Local-energy lower bounds in the S sector of charges −1, −1, +4 with masses 2, 1, 3

Particles 1, 2 and 3 have charges −1, −1, +4 and masses 2, 1, 3, and move in continuous space. With ħ = 1,
H = p₁²/4 + p₂²/2 + p₃²/6 − 4/r₁ − 4/r₂ + 1/r₁₂,
where r₁ and r₂ are measured from particle 3 and p₃ = −p₁ − p₂.
The S sector has L = 0 and even parity. Its continuum starts at E∞ = −9.6, the 1s energy of the pair (1, 3), whose reduced mass is 1.2. Bound the bottom E₁ of its spectrum from below without knowing any higher level, with gaps relative to the binding energy B = E∞ − E₁.

Bounds and the final range are rounded outwards (lower ends down, upper ends up). Gaps come from the printed numbers.

Barta's inequality. Take φ = exp(−S), which needn't be normalizable. Writing ψ = φf gives ⟨H⟩ = ∫ |φ|² Σᵢ|∇ᵢf|²/(2mᵢ) + ⟨Hφ/φ⟩, so E₁ is at least the infimum of the local energy Hφ/φ = V + Σᵢ(ΔᵢS − |∇ᵢS|²)/(2mᵢ). The poles of the potential V cancel if S's slope in each distance is exactly that pair's reduced mass times its attraction, here 1.2 × 4, 0.75 × 4 and −(2/3) × 1. That gives S₀ = 4.8r₁ + 3r₂ − (2/3)r₁₂ and, with θᵢ the angle at particle i,
Hφ/φ = −239/15 + 1.6 cos θ₁ + 2 cos θ₂ − 4.8 cos θ₃.
This is least on a straight line, since a stationary triangle would need all three cosines' coefficients to share a strict sign. With particle 1, 2 or 3 in the middle it is −61/3, −317/15 or −113/15, so E₁ ≥ −317/15. Dropping the repulsion and p₃² gives −24, which is worse. From above, 140 Hylleraas terms give E₁ ≤ −13.5975, which sets the scale B ≈ 3.998.

Cubic corrections. Take S = S₀ + P/(ℓ² + r₁² + r₂²) with ℓ = 0.9, where the cubic P leaves those slopes unchanged wherever two particles meet. Hφ/φ is concave in P, so the best P solves a convex problem. Its terms were dropped one at a time, always the one least missed on a sample of triangles. The table admits them in the reverse order, and gives the best bound so far:
term added | E₁ ≥ | gap/B
r₁₂² | −317/15 | 1.9
r₁³ | −20.54 | 1.7
r₂³ | −17.23 | 0.91
r₂(r₁² − r₁₂²) | −16.59 | 0.75
r₁(r₂² − r₁₂²) | −16.45 | 0.71
r₁₂³ | −16.43 | 0.71
[r₁r₂(r₁ + r₂ − r₁₂) + r₁₂(r₁² + r₂²)/2] | −15.66 | 0.52
r₁² | −15.55 | 0.49
r₂² | −15.51 | 0.48
r₁₂(r₁² − r₂²) | −15.44 | 0.46
With all the terms, ℓ = 0.2 gives −16.27, ℓ = 0.4 gives −15.74 and ℓ = 2 gives −16.13.

Certificates. Clearing denominators turns Hφ/φ − E into a polynomial of degree 11, and its Bernstein coefficients are checked to be nonnegative on boxes of size and shape that cover all triangles, however large. With P's coefficients rounded, which can cost a little,
P = 1.2r₁₂² − 1.8r₁³ − 1.5r₂³ proves E₁ ≥ −17.28;
P = 1.04r₁₂² − 1.18r₁³ − 0.662r₂³ − 0.48r₂(r₁² − r₁₂²) proves E₁ ≥ −16.6;
P = 0.194r₁² + 1.09r₁₂² − 1.73r₁³ − 1.32r₂³ − 0.643r₁₂³ − 0.795r₁(r₂² − r₁₂²) − 0.956r₂(r₁² − r₁₂²) + 1.15[r₁r₂(r₁ + r₂ − r₁₂) + r₁₂(r₁² + r₂²)/2] proves E₁ ≥ −15.57. On a few triangles, the local energy of S₀ compares as follows with that for the last P, whose three parts use the unrounded slopes:
r₁, r₂, r₁₂ | Hφ/φ for S₀ | S's three slopes | V | terms linear in S | quadratic term | Hφ/φ
0.3, 0.6, 0.3 | −20.3 | 4.69, 2.21, 0.142 | −16.667 | 18.783 | −15.856 | −13.740
0.3, 0.6, 0.6 | −15.0 | 4.62, 2.19, 0.635 | −18.33 | 18.19 | −14.82 | −14.96
0.3, 0.6, 0.9 | −7.5 | 4.62, 2.20, 0.852 | −18.9 | 17.1 | −13.1 | −14.9
0.3, 1.5, 1.2 | −20.3 | 4.86, 1.35, 0.819 | −15.2 | 15.7 | −12.8 | −12.3
0.3, 1.5, 1.8 | −7.5 | 4.88, 1.30, 0.769 | −15.4 | 14.8 | −12.2 | −12.8
0.6, 0.3, 0.3 | −21.1 | 3.82, 2.91, 0.119 | −16.7 | 19.1 | −15.3 | −12.9
1.5, 0.6, 1.2 | −18.2 | 2.82, 3.11, 0.662 | −8.5 | 9.1 | −12.2 | −11.6
1.8, 2.4, 3 | −13.4 | 3.90, 1.94, 0.530 | −3.6 | 2.4 | −10.5 | −11.7

What holds the cubic bound down at ℓ = 0.9. The dual optimum (uncertified) is a distribution over the triangles where Hφ/φ is least. Each row merges nearby triangles and shows the heaviest:
weight | r₁, r₂, r₁₂
50% | 0.414, 0.605, 0.863
17% | 0.105, 0.412, 0.307 (flat)
13% | 0.212, 0.212, ≈ 0 (flat)
7% | 0.324, ≈ 0, 0.324 (flat)
7% | infinitely large, as 0.12 : 1.00 : 0.88 (flat)
3% | infinitely large, as 1.00 : ≈ 0 : 1.00 (flat)
3% | all others

Higher degrees. Take S = S₀ + P/(ℓ² + r₁² + r₂²)ⁿ, with P of degree 2n + 1 and ℓ from a coarse scan:
n | coefficients | ℓ | E₁ ≥ | gap/B | seconds
1 | 10 | 0.9 | −15.44 | 0.46 | 0.6
2 | 40 | 0.6 | −13.862 | 0.066 | 9
3 | 98 | 0.4 | −13.6426 | 0.011 | 50
So −13.6426 ≤ E₁ ≤ −13.5975. The binding energy lies between 3.9975 and 4.0426.